Four bosons in a harmonic trap with a barrier, in one dimension

Four bosons (ħ = m = 1) move in the continuum on the whole line, in the potential v(x) = 0.25x² + 2 exp(−x²/0.25). They have the softened dipolar repulsion w(r) = 1/(r² + 0.5625)^(3/2). E is the lowest level, and E′ the second level.

Bounds, including those on v, orbital energies and Onsager's cost, are rounded outwards (lower ones down, upper ones up). Gaps come from the printed numbers.

Cutting the line at ±7 with Neumann conditions can only lower E, and v ≥ 12.250 outside. With one, two, three or four particles out there, their repulsion dropped and the rest bounded as below, the energy is at least 4.088 + 12.250 = 16.338, 2.127 + 2 × 12.250 = 26.627, 0.901 + 3 × 12.250 = 37.651 or 4 × 12.250 = 49.000. So a lower bound for |x| < 7 holds on the whole line, up to 16.338.

Inside the cuts, orbitals 1 to 5 have energies of at least 0.901, 1.158, 2.130, 2.590, 3.421. Dropping w gives E ≥ 4 × 0.901 = 3.604.

Onsager: w is positive definite, so the four particles with countercharges 0.7, 0.9, 0.9 and 0.7 at −2, −0.75, 0.75 and 2 have energy ≥ 0, self-terms included. In place of their repulsion, v gains 0.7w(|x + 2|) + 0.9w(|x + 0.75|) + 0.9w(|x − 0.75|) + 0.7w(|x − 2|), at a cost of ½(4 + 0.7² + 0.9² + 0.9² + 0.7²)w(0) + 1.26w(1.25) + 0.81w(1.5) + 1.26w(2.75) + 0.49w(4) ≤ 8.463. The new levels inside the cuts give E ≥ 4 × 2.874 − 8.463 = 3.033, worse than dropping w.

A preliminary trial state gives E ≤ 6.51. Bazley's inequality w ≥ P[P(w + c)⁻¹P]⁻¹P − c holds for any projection P and shift c > 0. If P keeps the orbital products with energy under the cutoff 6.51 + 6c, all others stay at or above 6.51, and a finite matrix gives the bound. Projected singly, the pairs in the orbitals (1,1,1,1), even or odd under exchange, would trade means for harmonic means:
pair | number | ⟨w⟩ | 1/⟨1/(w + 0.15)⟩ − 0.15
(1,1) even | 6 | 0.705 | 0.242
First order is about 3.604 + 6 × 0.705 ≈ 7.834. The cutoff 7.41 keeps 30 states and gives 6.101. The best trial state's main configurations in the first eight orbitals have these uncertified weights.
orbitals | energy | in that matrix's lowest state | in the best trial state
(1,1,1,1) | 4 × 0.901 = 3.604 | 0.4995 | 0.4771
(1,1,2,2) | 2 × 0.901 + 2 × 1.158 = 4.118 | 0.1937 | 0.1715
(1,1,1,3) | 3 × 0.901 + 2.130 = 4.833 | 0.1503 | 0.1663
(2,2,2,2) | 4 × 1.158 = 4.632 | 0.1035 | 0.0716
(1,1,1,5) | 3 × 0.901 + 3.421 = 6.124 | 0.0096 | 0.0254
(1,1,2,4) | 2 × 0.901 + 1.158 + 2.590 = 5.550 | 0.0100 | 0.0145
(1,2,3,4) | 0.901 + 1.158 + 2.130 + 2.590 = 6.779 | 0.0082 | 0.0138
all others | – | 0.0252 | 0.0598

Rayleigh–Ritz with walls at ±7 gives upper bounds, and gaps are relative to w's effect, 2.86.
c | cutoff | Neumann states | lower | upper | gap | time
0.15 | 7.41 | 30 | 6.10 | 6.53 | 15% | 40 ms
0.5 | 9.51 | 82 | 6.34 | 6.49 | 5.2% | 60 ms
1 | 12.51 | 233 | 6.426 | 6.469 | 1.5% | 0.10 s
2 | 18.51 | 1064 | 6.4547 | 6.4614 | 0.23% | 0.72 s
At the fixed cutoff 12.51, c = 0.05 gives 6.341, c = 0.5 gives 6.407, c = 1 gives 6.426 and c = 1.1 gives only the omitted states' 12.51 − 6 × 1.1 = 5.91. Altogether 6.4547 ≤ E ≤ 6.4614.

The same method encloses the other states.
state | bound without w (inside the cuts) | main orbitals and weight | lower | upper | minus E
second level | 3.861 | (1,1,1,2), 30% | 7.1645 | 7.1719 | [0.7031, 0.7172]
third level | 4.118 | (2,2,2,2), 40% | 7.5082 | 7.5167 | [1.0468, 1.0620]

Other repulsions give:
w | E | E′ − E
0.1/(r² + 0.5625)^(3/2) | [3.99744, 3.99791] | [0.36828, 0.36935]
0.25/(r² + 0.5625)^(3/2) | [4.5075, 4.5097] | [0.4672, 0.4749]
0.5/(r² + 0.5625)^(3/2) | [5.2412, 5.2511] | [0.5729, 0.5958]
1.5/(r² + 0.5625)^(3/2) | [7.396, 7.409] | [0.741, 0.792]